Freezing one spin at a time: a lower bound for a C₁₀H₁₀ hydrocarbon with one pentagon in the Hubbard model

The molecule is C₁₀H₁₀, with the SMILES C=CC1=CC=C(C=C)C1=C. Its 10 carbons, numbered in that order, have one π orbital each, and the 10 bonds are 1–2–…–8, 9–10, 3–9 and 6–9. The Hamiltonian is H = −Σ tᵢⱼhᵢⱼ + U Σ nᵢ↑nᵢ↓, where hᵢⱼ = Σσ (c†ᵢσ cⱼσ + h.c.) hops along a bond. The hopping tᵢⱼ is 0.9 on 2–3, 3–9, 4–5, 6–7 and 6–9, and 1.1 on the other bonds, with U = 4.

We bound E₀, the lowest energy of this finite lattice model with 10 π electrons, from below using only 10×10 matrices.

Bounds are rounded outwards (lower ones down, upper ones up), unless marked “about”. Gaps and percentages come from the printed numbers.

The Hückel levels are −2.275, −1.549, −1.100, −0.998, −0.480, 0.313, 1.046, 1.100, 1.883 and 2.060, so 10 free electrons close a shell below a gap of 0.793. Minimizing the one-body part and the interaction separately gives about −12.80. From above, the best determinant found, which breaks spin symmetry with |n↑ − n↓| up to 0.84, gives −4.466 and a Lanczos vector of spin 0 over 63,504 determinants gives E₀ ≤ −5.964, a correlation energy of 1.498.

Every multiplet has a state with five electrons of each spin. Write H = H↑ + H↓, where H↑ has the up spins' one-body terms and half of the interaction. The down electrons don't move in H↑ (a Falicov–Kimball model), so its minimum is found by freezing them on five atoms, raising those by 2, and filling the lowest five levels. H↓ has the same minimum. There are 252 patterns, in 132 symmetry classes, and all were bounded in interval arithmetic in 0.01 s. These are the lowest eight and the highest two. A bond is cut if just one of its ends holds a frozen electron.

frozen on | equivalent patterns | bonds cut | moving electrons there | energy ≥
{1, 3, 5, 7, 10} | 2 | 9 | 0.93 | −3.2975
{1, 3, 5, 7, 9} | 2 | 9 | 0.90 | −3.2486
{1, 3, 6, 8, 10} | 1 | 9 | 0.92 | −3.2410
{2, 3, 5, 7, 10} | 2 | 8 | 0.96 | −3.2004
{2, 4, 5, 7, 9} | 1 | 9 | 0.89 | −3.1865
{1, 3, 5, 8, 10} | 2 | 8 | 0.96 | −3.1784
{1, 3, 6, 7, 10} | 2 | 8 | 0.97 | −3.1638
{1, 3, 5, 8, 9} | 2 | 8 | 0.93 | −3.1342
{1, 2, 4, 5, 6} | 2 | 4 | 1.56 | −2.0323
{1, 2, 3, 4, 5} | 2 | 2 | 1.66 | −1.9977

With {1, 3, 5, 7, 10} frozen, the filled levels are −1.667, −0.865, −0.487, −0.403 and 0.124, and the next is 2.078. No pattern cuts more than its nine bonds. Before rounding, the filled levels add up to the table's first energy, so E₀ ≥ 2×(−3.2975) = −6.5950. That closes 91% of the distance from −12.80 to the upper bound and leaves 42% of the correlation energy.

Nothing yet makes the frozen and the moving electrons share one density, as the two spins do at Sᶻ = 0 in any multiplet. Adding Σ wᵢ(nᵢ↑ − nᵢ↓) to H↑ and subtracting it from H↓ leaves H unchanged, and keeps the halves mirror images. A moving electron now pays wᵢ and a frozen one −wᵢ. The table gives mean densities per spin and atom for the pattern above, each rounded on its own, and tuned values of w, with w₁ = 0.

equivalent atoms | frozen | moving | trial state | w
1, 8 | 1/2 | 0.50 | 0.50 | 0
2, 7 | 1/2 | 0.50 | 0.50 | 0
3, 6 | 1/2 | 0.51 | 0.50 | 0.04
4, 5 | 1/2 | 0.52 | 0.50 | 0.06
9 | 0 | 0.78 | 0.49 | −0.22
10 | 1 | 0.15 | 0.49 | −0.23

lowest patterns now | bonds cut | filled levels' sum ≥ | Σw over the pattern | energy ≥
{1, 3, 5, 7, 10} | 9 | −3.4034 | −0.13 | −3.2734
{1, 3, 4, 6, 8} | 8 | −3.1327 | 0.14 | −3.2727
{1, 3, 5, 7, 9} | 9 | −3.3881 | −0.12 | −3.2681
{2, 4, 5, 7, 9} | 9 | −3.3520 | −0.1 | −3.2520
{2, 3, 5, 7, 10} | 8 | −3.3040 | −0.13 | −3.1740
{1, 3, 6, 8, 10} | 9 | −3.3220 | −0.15 | −3.1720

So E₀ ≥ 2×(−3.2734) = −6.5468, and the gap shrinks by 8%, to 39% of the correlation energy. For other U and electron numbers N the same steps give:

U | N | a lowest pattern at w = 0 | bonds cut | E₀ ≥ | with tuned w | E₀ ≤ (determinant)
−4 | 10 | {1, 3, 5, 7, 9} | 9 | −26.595 | −26.543 | −24.497
0.5 | 10 | {1, 3, 5, 7, 10} | 9 | −11.657 | −11.626 | −11.547
2 | 10 | {1, 3, 5, 7, 10} | 9 | −8.959 | −8.882 | −7.787
8 | 10 | {1, 3, 5, 7, 10} | 9 | −4.104 | −4.094 | −2.301
16 | 10 | {1, 3, 5, 7, 10} | 9 | −2.240 | −2.239 | −1.158
4 | 8 | {1, 2, 8, 10} | 3 | −8.601 | −8.235 | −6.192
4 | 12 | {2, 3, 4, 6, 7, 9} | 5 | −0.719 | −0.324 | 1.658